A quantum Hall bilayer at total filling 1 of a Landau level that is 90% n = 1 and 10% n = 0, with softened Coulomb repulsion

Spin-polarized electrons, half in each of two infinite planes, are confined to a Landau level that is 90% n = 1 and 10% n = 0, at total filling ν = 1, with no tunnelling. Lengths are in magnetic lengths ℓ, and energies in e²/ℓ. The Coulomb law is softened over a length 2. The pair potential is v(r) = 1/√(r² + 4), with transform v̂(k) = 2π exp(−2k)/k. The level's form factor is F = 1 − (9/20)x, with x = k². Between the layers it is v_o = v(√(r² + d²)), for separations d = 0.5, 1.5 and 4. We bound ε, the least interaction energy per particle less the uniform mean field, in this projected model.

Bounds are rounded outwards: lower ones down, and upper ones (the trial states' energies) up. Gaps and percentages come from the printed numbers.

A particle has on average aₘ ≥ 0 partners of relative angular momentum m in its own layer, and bₘ ≥ 0 in the other. The guiding centres Rⱼ have three nonnegative structure factors s = ⟨|Σⱼσⱼ exp(ik·Rⱼ)|²⟩/N, averaged over angles. In s₊, σ = 1 and the mean density's peak is removed; in s₋, σ = ±1 by layer; and in sₓ, σ flips the layer. With [f] = ∫s f exp(−x/2) dx, x = k² and Laguerre's Lₘ(x),

aₘ = 1 − 2(−1)ᵐ + ([Lₘ]₊ + [Lₘ]₋)/2, bₘ = 1 + ([Lₘ]₊ − [Lₘ]₋)/2, [Lₘ]ₓ = (−1)ᵐ(2 − bₘ).

The last relation holds because swapping a pair's labels is, by the statistics, swapping its positions. Likewise aₘ = 0 for even m. With U_± = F²(v̂ ± v̂_o)/(8π), ε = ε₀ + ([U₊]₊ + [U₋]₋)/2, where ε₀ = −½∫(U₊ + U₋) exp(−x/2) dx = −0.174641, rounded down. Since s ≥ 0, any W ≤ U has [W] ≤ [U], and any Y ≥ 0 has [Y] ≥ 0. A certificate is a W whose moment the constraints bound from below. Interval arithmetic proves each inequality for all x > 0.

d = 0.5. No short certificate was found that gains much.

d = 1.5. No short certificate was found that gains much.

d = 4. No short certificate was found that gains much.

Upper bounds come from Hartree–Fock states. In a coherent one every electron is in the layers' even superposition, and in a staggered one each layer has its own shifted copy of the pattern.

State | d = 0.5 | d = 1.5 | d = 4
coherent uniform occupation | −0.17312 | −0.1635 | −0.1372
staggered stripes | −0.16640 (period 11.5) | −0.1625 (period 6) | −0.1615 (period 5.3)
staggered triangular Wigner crystal | −0.16405 | −0.1640 | −0.1639
staggered square Wigner crystal | −0.16422 | −0.1641 | −0.1641
staggered square crystal of 2-particle bubbles | −0.16496 | −0.1647 | −0.1645

Optimized lower bounds follow, first from the pair constraints up to a given m, and last with one group of them left out.

Constraints | d = 0.5 | d = 1.5 | d = 4 | Time
s ≥ 0 alone | −0.17465 | −0.1747 | −0.1747 | –
m ≤ 1 | −0.17465 | −0.1747 | −0.1747 | 0.08 s
m ≤ 3 | −0.17463 | −0.1746 | −0.1746 | 0.1 s
m ≤ 5 | −0.17462 | −0.1746 | −0.1746 | 0.1 s
m ≤ 7 | −0.17461 | −0.1746 | −0.1746 | 0.2 s
m ≤ 11 | −0.17461 | −0.1746 | −0.1745 | 0.3 s
m ≤ 15 | −0.17461 | −0.1746 | −0.1745 | 0.4 s
m ≤ 19 | −0.17461 | −0.1746 | −0.1745 | 0.5 s
m ≤ 19 without the statistics' zeros | −0.17462 | −0.1746 | −0.1746 | –
m ≤ 18 without aₘ ≥ 0 | −0.17461 | −0.1746 | −0.1745 | –
m ≤ 19 without bₘ ≥ 0 | −0.17461 | −0.1746 | −0.1745 | –
m ≤ 19 without sₓ ≥ 0 | −0.17461 | −0.1746 | −0.1745 | –

With gaps relative to the best trial energy:
At d = 0.5, −0.17461 ≤ ε ≤ −0.17312 (0.86%).
At d = 1.5, −0.1746 ≤ ε ≤ −0.1647 (6.0%), so the coherent uniform state (Halperin's 111) isn't the ground state.
At d = 4, −0.1745 ≤ ε ≤ −0.1645 (6.1%), so the coherent uniform state (Halperin's 111) isn't the ground state.

The first amplitudes at the relaxations' optima are uncertified, and 0 means under 0.0005. They're left out for d = 1.5 and d = 4.

m | 0 | 1 | 2 | 3 | 4 | 5 | 6 | 7
pseudopotential Vₘ in a layer | 0.327 | 0.290 | 0.261 | 0.237 | 0.217 | 0.201 | 0.187 | 0.176
d = 0.5, Vₘ across | 0.322 | 0.286 | 0.258 | 0.235 | 0.215 | 0.199 | 0.186 | 0.175
d = 0.5, aₘ | 0 | 1.24 | 0 | 0.75 | 0 | 4.22 | 0 | 3.23
d = 0.5, bₘ | 0.16 | 2.53 | 0 | 2.92 | 0.36 | 0 | 0 | 0.55